Temple's bound as a function of the coupling for a hindered plane rotor

(a) A plane rotor has H = −d²/dθ² + V with V = gP and P = 4 cos θ − cos 3θ, on 2π-periodic functions and in units of its rotational constant. E₀ is its lowest energy. Enclose E₀ by explicit functions of a small g ≥ 0.
(b) As in (a), with P = 2 cos θ − cos 3θ.
(c) As in (a), with P = (1/4) cos θ − (1/4) cos 3θ.

Bounds are rounded outwards (lower ones down, upper ones up). Percentage gaps come from the rounded numbers as printed.

(a) The ground state has no node, so work among states even in θ. Put c = cos θ ∈ [−1, 1].

At g = 0, φ = 1 has energy 0 and the next level is 1. As
  P + 29/8 = −4c³ + 7c + 29/8 = (c + 3/4)²(6 − 4c) + (1/4)(c + 1) ≥ 0
the next level stays at or above 1 − 29g/8. Averaging over the normalized measure, ⟨cⁿ⁺²⟩/⟨cⁿ⟩ = (n + 1)/(n + 2) and odd moments vanish, so ⟨c²⟩ = 1/2, ⟨c⁴⟩ = 3/8, ⟨c⁶⟩ = 5/16, ⟨c⁸⟩ = 35/128, ⟨c¹⁰⟩ = 63/256 and ⟨c¹²⟩ = 231/1024. Then
  ⟨P⟩ = ⟨−4c³ + 7c⟩ = 0
  ⟨P²⟩ = ⟨16c⁶ − 56c⁴ + 49c²⟩ = 5 − 21 + 49/2 = 17/2
so for g < 8/29, Temple's inequality puts E₀ between η = 0 and η − (17/2)g²/(1 − 29g/8).

The state ψ = (1 + gh)φ with h = 4c³/9 − 13c/3 has ⟨h⟩ = 0 and cancels the first order, leaving (H − η)ψ = g²Rφ with R = Ph = −16c⁶/9 + 184c⁴/9 − 91c²/3. Here
  ⟨h²⟩ = ⟨16c⁶/81 − 104c⁴/27 + 169c²/9⟩ = 5/81 − 13/9 + 169/18 = 1297/162
  ⟨R⟩ = ⟨−16c⁶/9 + 184c⁴/9 − 91c²/3⟩ = −5/9 + 23/3 − 91/6 = −145/18
  ⟨hR⟩ = ⟨−64c⁹/81 + 1360c⁷/81 − 2756c⁵/27 + 1183c³/9⟩ = 0
  ⟨R²⟩ = ⟨256c¹²/81 − 5888c¹⁰/81 + 42592c⁸/81 − 33488c⁶/27 + 8281c⁴/9⟩ = 77/108 − 161/9 + 46585/324 − 10465/27 + 8281/24 = 54467/648
So the squared norm is N = 1 + 1297g²/162, and the form of H − η is q = −145g²/18. With Δ = 1 − 29g/8, Temple's inequality reads (Δq − g⁴⟨R²⟩)/(ΔN − q) ≤ E₀ − η ≤ q/N while ΔN > q, that is
  (−145g²/18 + 4205g³/144 − 54467g⁴/648)/(1 − 29g/8 + 1301g²/81 − 37613g³/1296) ≤ E₀ − η ≤ (−145g²/18)/(1 + 1297g²/162)
Both sides start with the second-order term −145g²/18.

At three couplings, the last bounds on E₀ and their gap as a share of the second-order term are
g | lower | upper | numerical (uncertified) | size of that term | gap
1/37 | −0.0058615 | −0.0058500 | −0.0058525 | 0.00588 | 0.20%
1/15 | −0.03509 | −0.03457 | −0.03469 | 0.0358 | 1.5%
1/7 | −0.1576 | −0.1413 | −0.1450 | 0.164 | 9.9%

(b) At g = 0, φ = 1 has energy 0 and the next level is 1. As
  P + 7/3 = −4c³ + 5c + 7/3 = (c + 2/3)²(61/12 − 4c) + c²/4 + 2/27 ≥ 0
the next level stays at or above 1 − 7g/3. Averaging over the normalized measure, ⟨cⁿ⁺²⟩/⟨cⁿ⟩ = (n + 1)/(n + 2) and odd moments vanish, so ⟨c²⟩ = 1/2, ⟨c⁴⟩ = 3/8, ⟨c⁶⟩ = 5/16, ⟨c⁸⟩ = 35/128, ⟨c¹⁰⟩ = 63/256 and ⟨c¹²⟩ = 231/1024. Then
  ⟨P⟩ = ⟨−4c³ + 5c⟩ = 0
  ⟨P²⟩ = ⟨16c⁶ − 40c⁴ + 25c²⟩ = 5 − 15 + 25/2 = 5/2
so for g < 3/7, Temple's inequality puts E₀ between η = 0 and η − (5/2)g²/(1 − 7g/3).

The state ψ = (1 + gh)φ with h = 4c³/9 − 7c/3 has ⟨h⟩ = 0 and cancels the first order, leaving (H − η)ψ = g²Rφ with R = Ph = −16c⁶/9 + 104c⁴/9 − 35c²/3. Here
  ⟨h²⟩ = ⟨16c⁶/81 − 56c⁴/27 + 49c²/9⟩ = 5/81 − 7/9 + 49/18 = 325/162
  ⟨R⟩ = ⟨−16c⁶/9 + 104c⁴/9 − 35c²/3⟩ = −5/9 + 13/3 − 35/6 = −37/18
  ⟨hR⟩ = ⟨−64c⁹/81 + 752c⁷/81 − 868c⁵/27 + 245c³/9⟩ = 0
  ⟨R²⟩ = ⟨256c¹²/81 − 3328c¹⁰/81 + 14176c⁸/81 − 7280c⁶/27 + 1225c⁴/9⟩ = 77/108 − 91/9 + 15505/324 − 2275/27 + 1225/24 = 3395/648
So the squared norm is N = 1 + 325g²/162, and the form of H − η is q = −37g²/18. With Δ = 1 − 7g/3, Temple's inequality reads (Δq − g⁴⟨R²⟩)/(ΔN − q) ≤ E₀ − η ≤ q/N while ΔN > q, that is
  (−37g²/18 + 259g³/54 − 3395g⁴/648)/(1 − 7g/3 + 329g²/81 − 2275g³/486) ≤ E₀ − η ≤ (−37g²/18)/(1 + 325g²/162)
Both sides start with the second-order term −37g²/18.

At three couplings, the last bounds on E₀ and their gap as a share of the second-order term are
g | lower | upper | numerical (uncertified) | size of that term | gap
1/24 | −0.0035597 | −0.0035562 | −0.0035567 | 0.00357 | 0.098%
1/10 | −0.020288 | −0.020151 | −0.020172 | 0.0206 | 0.67%
1/5 | −0.0794 | −0.0761 | −0.0767 | 0.0822 | 4.0%

(c) At g = 0, φ = 1 has energy 0 and the next level is 1. As
  P + 2/5 = −c³ + c + 2/5 = (c + 3/5)²(11/10 − c) + (1/10)(c + 1/5)² ≥ 0
the next level stays at or above 1 − 2g/5. Averaging over the normalized measure, ⟨cⁿ⁺²⟩/⟨cⁿ⟩ = (n + 1)/(n + 2) and odd moments vanish, so ⟨c²⟩ = 1/2, ⟨c⁴⟩ = 3/8, ⟨c⁶⟩ = 5/16, ⟨c⁸⟩ = 35/128, ⟨c¹⁰⟩ = 63/256 and ⟨c¹²⟩ = 231/1024. Then
  ⟨P⟩ = ⟨−c³ + c⟩ = 0
  ⟨P²⟩ = ⟨c⁶ − 2c⁴ + c²⟩ = 5/16 − 3/4 + 1/2 = 1/16
so for g < 5/2, Temple's inequality puts E₀ between η = 0 and η − (1/16)g²/(1 − 2g/5).

The state ψ = (1 + gh)φ with h = c³/9 − c/3 has ⟨h⟩ = 0 and cancels the first order, leaving (H − η)ψ = g²Rφ with R = Ph = −c⁶/9 + 4c⁴/9 − c²/3. Here
  ⟨h²⟩ = ⟨c⁶/81 − 2c⁴/27 + c²/9⟩ = 5/1296 − 1/36 + 1/18 = 41/1296
  ⟨R⟩ = ⟨−c⁶/9 + 4c⁴/9 − c²/3⟩ = −5/144 + 1/6 − 1/6 = −5/144
  ⟨hR⟩ = ⟨−c⁹/81 + 7c⁷/81 − 5c⁵/27 + c³/9⟩ = 0
  ⟨R²⟩ = ⟨c¹²/81 − 8c¹⁰/81 + 22c⁸/81 − 8c⁶/27 + c⁴/9⟩ = 77/27648 − 7/288 + 385/5184 − 5/54 + 1/24 = 151/82944
So the squared norm is N = 1 + 41g²/1296, and the form of H − η is q = −5g²/144. With Δ = 1 − 2g/5, Temple's inequality reads (Δq − g⁴⟨R²⟩)/(ΔN − q) ≤ E₀ − η ≤ q/N while ΔN > q, that is
  (−5g²/144 + g³/72 − 151g⁴/82944)/(1 − 2g/5 + 43g²/648 − 41g³/3240) ≤ E₀ − η ≤ (−5g²/144)/(1 + 41g²/1296)
Both sides start with the second-order term −5g²/144.

At three couplings, the last bounds on E₀ and their gap as a share of the second-order term are
g | lower | upper | numerical (uncertified) | size of that term | gap
1/4 | −0.0021686 | −0.0021658 | −0.0021660 | 0.00217 | 0.13%
1/2 | −0.008661 | −0.008612 | −0.008615 | 0.00868 | 0.56%
1 | −0.03466 | −0.03365 | −0.03373 | 0.0347 | 2.9%